Delsarte–Yudin bounds for 104 axes on ℝP⁷ with the frame potential (1 − r²)⁶

N = 104 undirected axes in ℝ⁸ act as classical particles. Two at an angle θ have the distance r = sin θ. The energy E sums (1 − r²)⁶ over all 5356 pairs, and E₀ is its minimum.

Bounds are rounded outwards (lower ones down, upper ones up). Gaps come from the printed bounds.

With t = cos²θ, a pair has f(t) = t⁶. The zonal polynomials of ℝP⁷ are P₁ = (8t − 1)/7, P₂ = (40t² − 20t + 1)/21, P₃ = (896t³ − 840t² + 180t − 5)/231, P₄ = (3840t⁴ − 5376t³ + 2240t² − 280t + 5)/429, … By the addition theorem, each structure factor S_k = 1 + (1/52) Σ_pairs P_k(t) is a sum of squares. For h = Σ c_k P_k,
E = 5408 c₀ − 52 h(1) + Σ_pairs (f − h) + 52 Σ_(k≥1) c_k S_k,
so E₀ ≥ 5408 c₀ − 52 h(1) if h ≤ f and c₁, c₂, … ≥ 0.

Where should h touch f? The uniform moments are ⟨t^j⟩ = 1/8, 3/80, 1/64, … If S₁ to S_m vanished, a particle's 103 partners would have Σ t^j = 104⟨t^j⟩ − 1 = 12, 29/10, 5/8, … up to j = m. Rule m, the Gauss or Radau quadrature for these sums, puts w partners at each root t of a polynomial. As f's derivatives are nonnegative, its Hermite interpolant there is an h ≤ f. Each has c_k ≥ 0, and proves E₀ ≥ 52 Σ w f. The last column is the rule's own 1 + Σ w P_(m+1)(t), which no real configuration can make negative. All entries are calculated from the unrounded t and w.
m | polynomial | t (w) | f(t) | lower bound | S_(m+1)
1 | 103t − 12 | 0.117 (103) | 2.501×10⁻⁶ | 0.013 | −2.9
2 | t(120t − 29) | 0 (53.34), 0.242 (49.66) | 0, 0.0001992 | 0.5143 | 0.29
At m = 3, 340t² − 65t − 2 has a root outside (0, 1). Rule 2 has S₄ = 2.2, S₅ = 0.12, S₆ = 1.3, S₇ = 1.0, S₈ = 0.96, and nothing negative up to k = 14, so by duality those degrees add nothing.

For an explicit h of degree 2, round the nodes to 0, 0.25, 0.25 (doubled where h is tangent). Calculated unrounded and shown to 8 decimals, f's divided differences are
order 0: 0, 0.00024414, 0.00024414
order 1: 0.00097656, 0.00585938
order 2: 0.01953125
h = 0.00097656t + 0.01953125t(t − 0.25)
= −0.00390625t + 0.01953125t²
= 0.00024414 + 0.00512695 P₁ + 0.01025391 P₂.
Here f − h = t(t − 0.25)² f⁽³⁾(ξ)/6 ≥ 0, h(1) = 0.015625 and E₀ ≥ 0.507.

The best of 1000 numerical descents has, numerically, 26 kinds of site, with t from 0 to 0.330. Its verified energy gives 0.5143 ≤ E₀ ≤ 0.5909. Relative to the upper bound, the gap is 98% at degree 1 and 13% at 2.

Of the remaining gap of 0.0766, Σ (f − h) supplies 43.7% (all shares are uncertified, and from unrounded values). Here the trial's pairs are assigned to the relaxed optimum's nearest shell in t:
r | partners, relaxed | partners, trial | share of gap
0.871 | 49.7 | 48.75 | 27.8%
1.000 | 53.3 | 54.25 | 15.9%
The S_k supply 56.3%. Forbidding P_k at degree 2 adds the last column to the relative gap. A 0 means zero within the solvers' tolerance.
k | c_k | relaxed S_k | trial S_k | share of gap | loss
1 | 0.00458 | 0 | 0.11 | 32.7% | 87%
2 | 0.00895 | 0 | 0.039 | 23.6% | 85%

No slack term can exceed the gap, so a ground state has every r ≥ 0.58 (by interval bounds on the last f − h; the trial's least is 0.819) and S₁ ≤ 0.0766/(52c₁) ≤ 0.33.